Ground-state phase diagram of the Ising model on the fcc lattice

The infinite fcc lattice consists of the integer points (x, y, z) with x + y + z even, with metric R² = x² + y² + z². Each site has a spin σ = ±1, and H = Σ J σᵢσⱼ + Σ Y σᵢσⱼσₖσₗ, counting each pair once, with couplings labelled by symmetry class. Y acts on every image of the square (1,−1,0), (0,0,0), (2,0,0), (1,1,0) (3 per site).

class | R² | example | pairs per site
1 | 2 | (0,0,0) to (1,1,0) | 6

Bound the ground-state energy per site, E₀, for all real J₁ and Y.

With spatial averages C = ⟨σᵢσⱼ⟩ and U = ⟨σᵢσⱼσₖσₗ⟩, the energy per site is E = 6J₁C₁ + 3YU. An inequality that holds in every state of a small cluster can be averaged over all the cluster's symmetry images. That makes it a linear constraint on these moments in any configuration, periodic or not. Below, a, b, c, … are the values on a cluster's sites, in order, and brackets give the classes of their pairs.

On the equilateral triangle a (0,0,0), b (1,1,0), c (1,0,1) [all pairs in class 1], ⟨(a+b+c)²⟩ = 3 + 6C₁ ≥ 1, as the sum is odd, so L₁ = 1 + 3C₁ ≥ 0.
On the square a (1,−1,0), b (0,0,0), c (2,0,0), d (1,1,0), add these lines, whose means follow the arrows:
  −(ab + ac + bd + cd) → −4C₁
  2abcd → 2U
Over 2⁴ states the least sum is −2, so L₂ = 1 − 2C₁ + U ≥ 0.
On the regular octahedron a (1,0,−1), b (1,−1,0), c (0,0,0), d (2,0,0), e (1,1,0), f (1,0,1), add:
  abef + acdf + bcde → 3U
Over 2⁶ states the least sum is −1, so L₃ = 1 + 3U ≥ 0.

These, with the obvious 1 − U ≥ 0, enclose a polygon with 4 vertices. As E is linear, its least value at a vertex bounds E₀ from below.

vertex | k with Lₖ = 0 | C₁ | U | E
I | 2 | 1 | 1 | 6J₁ + 3Y
II | 1 | −1/3 | 1 | 3Y − 2J₁
III | 2, 3 | 1/3 | −1/3 | 2J₁ − Y
IV | 1, 3 | −1/3 | −1/3 | −2J₁ − Y

Periodic structures realize these:
I: σ = +1 everywhere.
II: σ = −1 only where y ≡ 0 mod 2 (2-site cell, L1₀ order).
III: σ = −1 only where z ≡ 0, 1 mod 4 (4-site cell).
IV: σ = −1 only where 2x + z ≡ 0, 1 mod 4 (4-site cell, chalcopyrite-like order).

As all 4 are realized, the bound is always exact. A realized vertex is a ground state wherever no adjacent vertex (in brackets) is lower:
I: J₁ ≤ 0 (II), J₁ + Y ≤ 0 (III).
II: J₁ ≥ 0 (I), Y ≤ 0 (IV).
III: J₁ + Y ≥ 0 (I), J₁ ≤ 0 (IV).
IV: Y ≥ 0 (II), J₁ ≥ 0 (III).

The last table starts from the box in which each moment has its own range, and admits the Lₖ by cluster size. It counts the region's vertices and those that a structure realizes. The searches whose results were kept took 1 s.

inequalities | vertices | realized | relative area
none | 4 | 1 | 3.00
up to 3 sites | 4 | 2 | 2.00
up to 4 sites | 4 | 2 | 1.25
up to 6 sites | 4 | 4 | 1.00